A moment hierarchy for spins 1 on a polyhedron of 8 quadrilaterals and 8 hexagons

All 26 sites have spin s = 1. H = Σ J Sᵢ·Sⱼ over 40 bonds:
J = 1 on the path 1–2–…–26, 1–22, 1–24, 2–11, 3–10, 4–21, 5–20, 6–9, 7–16, 8–15, 11–14, 12–25, 13–18, 17–20, 19–26, 23–26
It has 2.5×10¹² states and 8 site symmetries. Enclose its ground-state energy E₀.

Bounds are rounded outwards (lower ones down, upper ones up). Gaps and percentages come from the printed bounds.

Luttinger–Tisza. As a matrix, J + diag(μ) ⪰ 0 for μ = 3 on {1…10,12…19,21…26} and 4 on {11,20}. Then H + ½Σ μSᵢ² is a sum of squares, and E₀ ≥ −½Σ μ s(s+1) = −½(24×3×2 + 2×4×2) ≥ −80.000. With s² instead, unentangled states have ⟨H⟩ ≥ −40.000.

Or split H into solvable pieces and their symmetry images, and add up the minima. S(A) sums the spins on the sites A:
  0.5 S₁₁·S(2,10,12,14) ≥ −0.5×1×(4 + 1) = −2.5; likewise S₂₀·S(5,17,19,21)
  0.5 S₁·S(2,22,24) ≥ −0.5×1×(3 + 1) = −2 [8 images]
  0.5 S₂·S(1,3,11) ≥ −0.5×1×(3 + 1) = −2 [8 images]
  0.5 S₃·S(2,4,10) ≥ −0.5×1×(3 + 1) = −2; likewise S₄·S(3,5,21), S₁₃·S(12,14,18) and S₁₈·S(13,17,19)
  0.5 S₇·S(6,8,16) ≥ −0.5×1×(3 + 1) = −2; likewise S₈·S(7,9,15), S₂₃·S(22,24,26) and S₂₄·S(1,23,25)
Pairs in several pieces get their full J: 2×0.5 = 1 on 1–2, 1–22, 1–24, 2–3, 2–11, 3–4, 7–8 (and pairs equivalent by symmetry). So E₀ ≥ −2×2.5 − 8×2 − 8×2 − 4×2 − 4×2 = −53. Luttinger–Tisza's optimum would make 0.5 S₁₁·S(2,10,12,14) ≈ −4.0, below its minimum.

Singlets on 1–24, 2–11, 3–10, 4–21, 5–20, 6–9, 7–16, 8–15, 12–25, 13–14, 17–18, 19–26, 22–23 give E₀ ≤ −13×2 = −26.

Matrix-product states of spin 0 keeping 10, 30, 100 and 300 multiplets (38 s) certify E₀ ≤ −48.519, −49.217, −49.377 and −49.391. From below, minimize ⟨H⟩ over moments that obey ⟨O†O⟩ ≥ 0 for O in a growing span of operators, and two commutator conditions that any ground state meets. Quadratics are Sᵢ·Sⱼ, Sᵢ×Sⱼ and the symmetric traceless tensors SᵢᵃSⱼᵇ (also with i = j). Gaps are relative to the best trial energy, −49.391:
  the identity and the 26 spins, which is Luttinger–Tisza with the best μ (55 moments, <0.1 s): E₀ ≥ −80.000, gap 62%
  + quadratics on the 40 bonds (556 moments, 0.3 s): E₀ ≥ −50.832, gap 2.9%
  + quadratics on 108 pairs within distance 2 (2346 moments, 6 s): E₀ ≥ −50.260, gap 1.8%
  + ⟨[H, Sᵢ·Sⱼ×Sₖ]⟩ = 0 on connected sites (2346 moments, 7 s): no gain at this precision
  + ⟨[O†, [H, O]]⟩ ≥ 0 on bonds (2346 moments, 9 s): no gain at this precision
So −1.9331 ≤ E₀/26 ≤ −1.8996. Entanglement gains at least −40 + 49.391 = 9.391, and the enclosure's width, 0.869, is 9.3% of that.

The quadratics gain 29.74 in reaching −50.260. That bound falls to −52.636 (8% of the gain lost) without Sᵢ·Sⱼ, falls to −63.200 (44% of the gain lost) without Sᵢ×Sⱼ and barely changes without the tensors.

Uncertified mean ⟨Sᵢ·Sⱼ⟩ in the last relaxation (trial state in brackets), for 64 of the 325 pairs:
  distance 1: −1.277 (−1.228) on 8 pairs like 1–2, −1.259 (−1.260) on 4 pairs like 1–22, −1.266 (−1.250) on 8 pairs like 1–24, −1.292 (−1.269) on 8 pairs like 2–3, −1.187 (−1.176) on 8 pairs like 2–11, −1.218 (−1.201) on 2 pairs like 3–4, −1.308 (−1.288) on 2 pairs like 7–8
  distance 2: 0.832 (0.825) on 8 pairs like 1–3
  distance 3: −0.806 (−0.788) on 8 pairs like 1–4
  distance 4: 0.799 (0.730) on 8 pairs like 1–5
The pieces' gap of 7.3% arises as the trial state's unrounded correlations give 0.5 S₁₁·S(2,10,12,14) ≈ −2.35 against −2.5, 0.5 S₁·S(2,22,24) ≈ −1.87 against −2, 0.5 S₂·S(1,3,11) ≈ −1.84 against −2, 0.5 S₃·S(2,4,10) ≈ −1.87 against −2 and 0.5 S₇·S(6,8,16) ≈ −1.89 against −2.

With ⟨H⟩ at most the trial energy, quadratics and commutators certify that in any ground state ⟨Sᵢ·Sⱼ⟩, averaged over the 8 pairs like 2–11, is in [−1.236, −1.039], below the unentangled limit −1. Likewise S(S+1) ≤ 11.5, so the total spin is at most 2. As no loop is frustrated, Lieb–Mattis does better, and gives exactly 0.